Sharing out the kinetic energy in He₂H₁₀¹³⁺ as an eclipsed pentagonal dumbbell

Nucleus 1 (charge 2) is at (0,0,0.3); nucleus 2 (charge 2) is at (0,0,−0.3); nuclei 3–7 (charge 1) are at height z = 0.6, 0.425 from the z axis, at azimuths 0°, 72°, …, 288°; nuclei 8–12 (charge 1) are at height z = −0.6, 0.425 from the z axis, at azimuths 0°, 72°, …, 288°. They are held fixed. An electron in ℝ³, at distances r₁, …, r₁₂ from them, has H = −½Δ − 2/r₁ − 2/r₂ − 1/r₃ − … − 1/r₁₂ in atomic units. How well do fragments of fewer than 12 nuclei bound its ground energy E from below?

Bounds are rounded outwards (lower ones down, upper ones up). Gaps, and the percentages of them closed, come from the printed bounds.

The point group D₅h makes the sites within {1,2} and {3–12} equivalent. The distances are
site | to 1,2 | to 3–12
1 | 0.6 | 0.520 (×5), 0.995 (×5)
3 | 0.520, 0.995 | 0.4996 (×2), 0.808 (×2), 1.2, 1.30 (×2), 1.45 (×2)

If H is an average of Hamiltonians with charges on fewer sites, E is at least the average of their ground energies, since H's ground state is a trial state for each of these fragments. If each fragment's weight is shared among its images under D₅h, it's enough to match the total charges 4 on {1,2} and 10 on {3–12}. Single atoms do best with charge 14 each and the weights 2/7 and 5/7, which gives E ≥ −98. For more sites, a search with linear programs picks weights, and charges in steps of 1. Beyond pairs it skips some sets of sites, favouring the most spread out. Pairs are certified in spheroidal coordinates, larger fragments by Birman–Schwinger.

With nearest-neighbour pairs:
−½Δ − 7/r₁ − 7/r₃ (sites 0.520 apart) ≥ −40.73, weight 4/7
−½Δ − 7/r₃ − 7/r₄ (sites 0.4996 apart) ≥ −41.50, weight 3/7
The charges add up: (4/7)(7) = 4 on {1,2}; (4/7)(7) + (3/7)(14) = 10 on {3–12}. So E ≥ −(4/7)(40.73) − (3/7)(41.50) ≥ −41.06.

With all pairs:
−½Δ − 7/r₁ − 7/r₈ (sites 0.995 apart) ≥ −31.82, weight 4/7
−½Δ − 7/r₃ − 7/r₁₀ (sites 1.45 apart) ≥ −29.37, weight 3/7
The charges add up: (4/7)(7) = 4 on {1,2}; (4/7)(7) + (3/7)(14) = 10 on {3–12}. So E ≥ −(4/7)(31.82) − (3/7)(29.37) ≥ −30.77.

With triples:
−½Δ − 4/r₁ − 4/r₈ − 4/r₁₀ (sites 0.995, 0.995, 0.808 apart) ≥ −18.59, weight 1/6
−½Δ − 5/r₁ − 5/r₈ − 5/r₁₀ ≥ −25.29, weight 2/3
−½Δ − 4/r₃ − 4/r₅ − 4/r₁₁ (sites 0.808, 1.45, 1.30 apart) ≥ −17.14, weight 1/6
The charges add up: (1/6)(4) + (2/3)(5) = 4 on {1,2}; (1/6)(8) + (2/3)(10) + (1/6)(12) = 10 on {3–12}. So E ≥ −(1/6)(18.59) − (2/3)(25.29) − (1/6)(17.14) ≥ −22.82.

With quadruples:
−½Δ − 3/r₁ − 3/r₂ − 3/r₃ − 3/r₁₀ (sites 0.6, 0.520, 0.995, 0.995, 0.520, 1.45 apart) ≥ −19.17, weight 1/11
−½Δ − 3/r₁ − 2/r₃ − 3/r₉ − 3/r₁₁ (sites 0.520, 0.995, 0.995, 1.30, 1.45, 0.808 apart) ≥ −14.84, weight 2/11
−½Δ − 4/r₁ − 3/r₃ − 4/r₉ − 4/r₁₁ ≥ −22.37, weight 8/11
The charges add up: (1/11)(6) + (2/11)(3) + (8/11)(4) = 4 on {1,2}; (1/11)(6) + (2/11)(8) + (8/11)(11) = 10 on {3–12}. So E ≥ −(1/11)(19.17) − (2/11)(14.84) − (8/11)(22.37) ≥ −20.71.

All 12 nuclei together, with 17 Sturmian shells each, give −19.1761 ≤ E ≤ −19.1704 in 4.2 s. Gaps are measured from −19.1704.
fragments | site sets tried | lower | gap/(−E) | previous gap closed | added time
atoms | 2 | −98 | 411% | – | –
nearest-neighbour pairs | 2 | −41.06 | 114% | 72% | 0.1 s
all pairs | 8 | −30.77 | 61% | 47% | 0.5 s
triples | 7 | −22.82 | 19% | 69% | 13 s
quadruples | 10 | −20.71 | 8.0% | 58% | 28 s

By weight, the chosen pairs are 1.19 apart, against 0.944 over all 66 pairs. Searching again without one pair and its equivalents takes −30.77 to −31.89 for {1,8} and −31.02 for {3,10}. The pair bound lets each fragment choose its own state, with these uncertified moments:
state | ⟨−½Δ⟩ | ⟨1/r⟩ at 1,2 | ⟨1/r⟩ at 3–12
{1,8}, charges 7, 7 | 23.3 | 3.93 | 3.93
{3,10}, charges 7, 7 | 24.3 | – | 3.84
all 12 | 4.6 | 2.44 | 1.41
On average they pay 23.7 of kinetic energy for 54.5 of attraction, where the real state pays 4.6 for 23.8.